Free energy of the Ising antiferromagnet on the square lattice with two types of bond

The infinite square lattice has sites A and B in each cell (x,y). With a bare letter meaning cell 0, the bonds of type 1 are the translates of A–A(0,1), A–B and B–B(0,1); those of type 2 are the translates of A–B(−1,0). Each site has a spin + or −, and δᵢⱼ is 1 for equal spins and 0 otherwise. The Boltzmann weight has a factor (1/2)^δᵢⱼ for each bond of type 1 and (1/5)^δᵢⱼ for each bond of type 2. Up to a shift of the energy's zero, that is H = −ΣJσᵢσⱼ with βJ₁ = −0.347 and βJ₂ = −0.805. Z sums these weights on a box of N sites with free boundaries. Bound p = lim (ln Z)/N, which is −βf per site.

Bounds are rounded outwards (lower ones down, upper ones up). Gaps and percentages come from the printed numbers.

Label sublattices by y mod 2, and give the states +, − independent probabilities (28/29, 1/29) on A₀ and B₁; (1/29, 28/29) on A₁ and B₀. By Gibbs–Bogoliubov, p is at least any state's entropy plus its mean log weight, here 0.1500 + 0.0999 ln(1/2) + 0.0333 ln(1/5), so p ≥ 0.0271.

Order the sites by y, then x, then letter, and write the weight as a product of one factor W per site, which depends on that site and on a few earlier ones, its shield. Summing over the last site turns its W into a number R(shield), and so on backwards, so each site multiplies Z by between min R and max R. Moving a positive factor from some sites in one W to their translates in another leaves p unchanged, and can make R more even. Each site is numbered 0, and its shield 1, 2, … is the first k of its list.
A: B(−1,0), A(0,−1), B(0,−1), A(1,−1), B(1,−1), A(−1,0), A(2,−1), B(−2,0), B(2,−1), A(−2,0), A(3,−1), B(−3,0)
B: A, B(0,−1), A(1,−1), B(1,−1), A(2,−1), B(−1,0), B(2,−1), A(−1,0), A(3,−1), B(−2,0), B(3,−1), A(−2,0)
Shield states are listed up to reversing all spins.

With nothing moved, only the sites that interact with site 0 matter.
A: W = (1/2)^δ₀₂ · (1/5)^δ₀₁, so R(++) = 1/10 + 1 = 11/10, R(+−) = 1/5 + 1/2 = 7/10.
B: W = (1/2)^(δ₀₁ + δ₀₂), so R(++) = 1/4 + 1 = 5/4, R(+−) = 2×1/2 = 1.
Hence 7/10 × 1 ≤ e^(2p) ≤ 11/10 × 5/4, and −0.179 ≤ p ≤ 0.160.

At k = 3, move factors from 1,2 of A to 0,3 of B; 1,2 of B to 0,3 of A and 2,3 of B to 1,0 of A.
A: W = (1/2)^δ₀₂ · (1/5)^δ₀₁ · (7/11)^δ₁₂ · (5/4)^δ₀₃ · (7/8)^δ₀₁, so R(+++) = 49/704 + 7/11 = 497/704, R(++−) = 49/880 + 35/44 = 749/880, R(+−+) = 7/32 + 1/2 = 23/32, R(+−−) = 7/40 + 5/8 = 4/5.
B: W = (1/2)^(δ₀₁ + δ₀₂) · (11/7)^δ₀₃ · (4/5)^δ₁₂ · (8/7)^δ₂₃, so R(+++) = 88/245 + 32/35 = 312/245, R(++−) = 1/5 + 44/35 = 51/35, R(+−+) = 11/14 + 1/2 = 9/7, R(+−−) = 4/7 + 44/49 = 72/49.
Hence 497/704 × 312/245 ≤ e^(2p) ≤ 749/880 × 72/49, and −0.054 ≤ p ≤ 0.112.

At k = 4, move factors from 1,2 of A to 0,3 of B; 1,3 of A to 0,4 of B; 2,3 of A to 1,0 of B; 1,2 of B to 0,3 of A; 1,3 of B to 0,4 of A and 2,3 of B to 1,0 of A.
A: W = (1/2)^δ₀₂ · (1/5)^δ₀₁ · (5/8)^δ₁₂ · (7/6)^δ₁₃ · (22/21)^δ₂₃ · (14/11)^δ₀₃ · (10/11)^δ₀₄ · (11/13)^δ₀₁, so R(++++) = 0.8387, R(+++−) = 0.7767, R(++−+) = 0.04808 + 0.79545 ≈ 0.8435, R(++−−) = 0.0529 + 0.7231 = 0.7760, R(+−++) = 0.8118, R(+−+−) = 0.7816, R(+−−+) = 0.8278, R(+−−−) = 0.7833.
B: W = (1/2)^(δ₀₁ + δ₀₂) · (8/5)^δ₀₃ · (6/7)^δ₀₄ · (21/22)^δ₀₁ · (11/14)^δ₁₂ · (11/10)^δ₁₃ · (13/11)^δ₂₃, so R(++++) = 1.356, R(+++−) = 1.266, R(++−+) = 1.418, R(++−−) = 0.1875 + 1.0776 ≈ 1.265, R(+−++) = 1.270, R(+−+−) = 1.311, R(+−−+) = 0.4835 + 0.9455 = 1.429, R(+−−−) = 1.374.
Hence, rounding outwards, 0.7760 × 1.265 ≤ e^(2p) ≤ 0.8436 × 1.429, and −0.010 ≤ p ≤ 0.094.

Next, arbitrary moved factors are optimized for each side separately, the lower one by a local search. The upper bound is then the Markov entropy decomposition, which replaces the entropy per site by that of a site given its shield. Gaps are relative to Δ = p + 0.2291, the gain over uniformly random states, which is 0.279 at the midpoint of the best bounds.
k | shield states | p ≥ | p ≤ | gap/Δ | time
2 | 4 | −0.179 | 0.160 | 122% | 0.05 s
3 | 8 | −0.046 | 0.104 | 54% | 0.06 s
4 | 16 | 0.010 | 0.078 | 24% | 0.07 s
5 | 32 | 0.019 | 0.072 | 19% | 0.07 s
6 | 64 | 0.021 | 0.069 | 17% | 0.09 s
8 | 256 | 0.035 | 0.062 | 9.7% | 0.2 s
10 | 1,024 | 0.038 | 0.060 | 7.9% | 0.7 s
12 | 4,096 | 0.042 | 0.057 | 5.4% | 21 s

Adding B(0,−1) for A and A(1,−1) for B at k = 3 divides the gap by 2.3, while adding A(−1,0) for A and B(−1,0) for B at k = 6 removes 9.4% of it. The table's lower bounds first beat the product state's at k = 8. The Bethe approximation, 0.0426, is not excluded by the bounds. At k = 8, the upper bound is 0.160 with nothing moved, no better with one-site factors and 0.062 with pairs, as with all factors.

The local distribution that attains the k = 12 upper bound has, uncertified, ⟨δᵢⱼ⟩ = 0.179 on type 1 and ⟨δᵢⱼ⟩ = 0.094 on type 2, against 0.067 and 0.067 in the product state.